An image state above a dielectric film in a pressing field

A film of thickness d = 5 and permittivity 1.5 lies on a substrate of permittivity 4.5, so v = 0.05/z + 0.12Σ (−0.1)ⁿ⁻¹/(z + 5n) over n ≥ 1. In atomic units H = −½ d²/dz² + V on the continuum z > 0, with a hard wall at 0 and V = −v + 0.0002z. Enclose E, the lowest level.

Bounds are rounded outwards (lower ones down, upper ones up), and coefficients so as to raise the parabola. Gaps and percentages come from the printed numbers.

Near 0, v ≈ 0.05/z + 0.02287, and far out v ≈ (7/44)/z − (60/121)/z². Since V ≥ −(7/44)/z, the Coulomb level with no nodes, n = 1, gives E ≥ −(7/44)²/(2·1²) = −49/3872. V is concave in z², so it lies below the parabola −0.01117 + 0.00002348z² that touches at z = 15. Its frequency is ω = √0.00004696, so E ≤ −0.01117 + 1.5ω ≤ −0.00089.

The positive function ψ = z (z + 15)^(1.8) exp(−0.18z) has
  Hψ/ψ = V − 0.0162 + 0.06/z + 0.444/(z + 15) − 0.72/(z + 15)².
Interval arithmetic shows that this exceeds −0.00412 everywhere, so by Barta's theorem E does too.
Some values, each from the unrounded v:
z | z·v | V | parabola | Hψ/ψ
0.4 | 0.0585 | −0.146 | −0.0112 | 0.0135
1 | 0.0690 | −0.0688 | −0.0111 | −4.13e-5
3 | 0.0924 | −0.0302 | −0.0110 | −0.00396
6 | 0.111 | −0.0173 | −0.0103 | −0.00404
9 | 0.122 | −0.0117 | −0.00927 | −0.00402
10 | 0.124 | −0.0104 | −0.00882 | −0.00404
20 | 0.139 | −0.00293 | −0.00178 | −0.00403
30 | 0.145 | 0.00118 | 0.00996 | −0.00351
60 | 0.151 | 0.00948 | 0.0734 | 6.93e-5

Temple's E ≥ ⟨H⟩ − variance/(ρ − ⟨H⟩) needs a floor ρ under all but one level. Counting nodes in a staircase below V gives ρ = 0.00474. The trial φ = z (1 + 0.11z)exp(−0.16z) has Hφ = z (0.0169 − 0.001408z)exp(−0.16z) + (V + 0.05/z)φ, so ⟨H⟩ ≈ 0.00617 − 0.01272 + 0.00256 = −0.00399, the first term being kinetic, with variance 8.36e-8. Subtracting 8.36e-8/0.00873 gives E ≥ −0.00400.

Lehmann's and Ritz's bounds from z (1 + (α − 0.05)z)exp(−αz), with a geometric sequence of α chosen afresh in each row. The moments (uncertified) are Ritz's, and the variance is that of the mixture with the highest Temple bound. Gaps are relative to the last ⟨v⟩.
functions | first α | ratio | ⟨z⟩ | ⟨v⟩ | variance | lower | upper | gap/⟨v⟩ | seconds, given the α
1 | 0.16 | – | 12.8 | 0.0127 | 8.4e-8 | −0.0039973 | −0.0039876 | 7.5e-4 | 0.009
2 | 0.12 | 1.3 | 12.5 | 0.0129 | 5.3e-8 | −0.0039968 | −0.0039945 | 1.8e-4 | 0.01
3 | 0.17 | 1.5 | 12.6 | 0.0128 | 1.4e-8 | −0.0039960 | −0.0039943 | 1.3e-4 | 0.01
5 | 0.1 | 1.3 | 12.5 | 0.0129 | 6.8e-10 | −0.003995364 | −0.003995344 | 1.6e-6 | 0.02
8 | 0.1 | 1.2 | 12.5 | 0.0129 | 4.8e-12 | −0.00399534878 | −0.00399534829 | 3.8e-8 | 0.02

So −0.00399534878 ≤ E ≤ −0.00399534829. Half of the variance comes from z < 32 with one function, and from z < 5.8 with 8. Relative to ⟨v⟩, the earlier lower bounds fall short of the best upper one by 67% (Coulomb) and 0.97% (Barta).

Some low levels:
level | parabola | lower | upper
1 | −0.00089 | −0.003996 | −0.003995
2 | 0.007806 | 0.004899 | 0.004900
3 | 0.013045 | 0.010170 | 0.010171
4 | 0.01729 | 0.014349 | 0.014352